Lower bounds from spin-reflection positivity for a 16-site piece of the square lattice in the attractive Hubbard model

The sites, with one orbital each, lie on a square grid:

 1   2   3   4
 5       6   7   8
 9  10  11      12
    13  14  15  16

The 19 nearest-neighbour bonds are 1–2–3–4, 6–7–8, 9–10–11, 13–14–15–16, 1–5, 3–6, 4–7, 5–9, 6–11, 8–12, 10–13, 11–14 and 12–16. The Hamiltonian is H = −t Σ hᵢⱼ + Σ εᵢnᵢ + U Σ nᵢ↑nᵢ↓, where hᵢⱼ = Σσ (c†ᵢσ cⱼσ + h.c.) hops along a bond. Here t = 1 and U = −3, so energies are in units of t. The site energy εᵢ is 1 on sites 2, 8, 9 and 15, and 0 elsewhere.

E(N) is the lowest energy of this finite lattice model with N electrons. We certify E(4) and its even neighbours.

Bounds are rounded outwards (lower ones down, upper ones up), unless marked ≈. Differences and percentages come from the printed numbers.

Every multiplet of 4 electrons has a state with two of each spin. Its amplitudes form a 120×120 matrix W, indexed by the up and down occupations a and b. H acts as L(W) = TW + WT + D∘W, where T is the one-body operator for two spinless fermions, ∘ multiplies entries and D(a, b) = −3a·b. So D is minus a Gram matrix.

Replacing a Hermitian W by |W| can't raise that term and changes no other, so some lowest state has W₀ ⪰ 0 (Lieb). If W ≻ 0 and L(W) ⪰ eW, then E(4) tr(W₀W) = tr(W₀L(W)) ≥ e tr(W₀W). This matrix form of Barta's bound needs only 120×120 factorizations for 14,400 amplitudes. The one-electron levels are −2.494, −2.022, −1.532, −1.388, −0.802, −0.488, −0.347, 0, 0.509, 0.555, 1, 1.774, 1.879, 2.247, 2.370 and 2.739. W = 1 has L(W) = 2T − 6, so the lowest two give e ≈ 2×(−4.516) − 6 = −15.032. The best determinant found gives −10.38632 and a converged Lanczos vector −11.13887. Errors below are measured from the latter, as shares of the correlation energy between the two, 0.75255.

The matrix exp(−βT) is a number-projected BCS state, and multiplying its entries by exp(−gD), a Gutzwiller factor, keeps it positive. With tr W² = 1 and δ = 10⁻⁷ added to the diagonal, the largest e and the Rayleigh quotient bracket E(4) (a dash is below −100):

β | g = 0 | g = 0.05 | g = 0.1 | g = 0.2 | g = 0.3
0.3 | [−12.5, −9.0] | [−12.7, −8.7] | [−12.9, −8.4] | [−13.3, −7.8] | [−13.6, −7.2]
0.5 | [−17.1, −9.9] | [−11.90, −9.8] | [−12.09, −9.6] | [−12.6, −9.0] | [−13.0, −8.3]
0.7 | [−48, −10.25] | [−16.0, −10.29] | [−11.65, −10.21] | [−12.05, −9.7] | [−12.5, −9.1]
1.5 | [–, −10.32] | [−33, −10.58] | [−16.7, −10.74] | [−11.58, −10.74] | [−11.77, −10.33]
3 | [–, −10.32] | [−42, −10.59] | [−24, −10.80] | [−16.1, −10.95] | [−14.3, −10.70]
10 | [–, −10.32] | [−58, −10.60] | [−38, −10.81] | [−28, −10.98] | [−24, −10.76]

The best lower bound here, at β = 1.5 and g = 0.2, errs by 59%, and the best upper bound, at β = 10 and g = 0.2, by 21%. The latter state's own lower bound is worse than that of W = 1. Lanczos vectors grown from W = 1 needn't be positive, so δ is tuned for their lower bounds.

steps | least eigenvalue of W | δ | E(4) ≥ | error | E(4) ≤ | error
4 | −0.02 | 0.1 | −12.18 | 138% | −10.198 | 125%
8 | −0.03 | 0.3 | −12.69 | 206% | −10.975 | 22%
12 | −0.01 | 0.1 | −13.34 | 292% | −11.1322 | 0.89%
16 | −4×10⁻⁴ | 0.003 | −12.32 | 157% | −11.13879 | 0.011%

After 57 Lanczos steps, W's eigenvalues begin 0.901, 0.215, 0.214, 0.182 and 0.162. With δ = 10⁻⁹ it proves −11.13888 ≤ E(4) ≤ −11.13887, in 0.05 s. Other sectors go the same way.

N | size of W | free electrons | E(N) ≥ | E(N) ≤ | E(N) − E(N − 2)
2 | 16 | −4.988 | −5.7905 | −5.7904 | –
4 | 120 | −9.032 | −11.1389 | −11.1388 | [−5.3485, −5.3483]
6 | 560 | −12.096 | −15.6600 | −15.6599 | [−4.5212, −4.5210]

So at N = 4 the next pair costs 0.8271 to 0.8275 more than the last, against 0.980 for free electrons.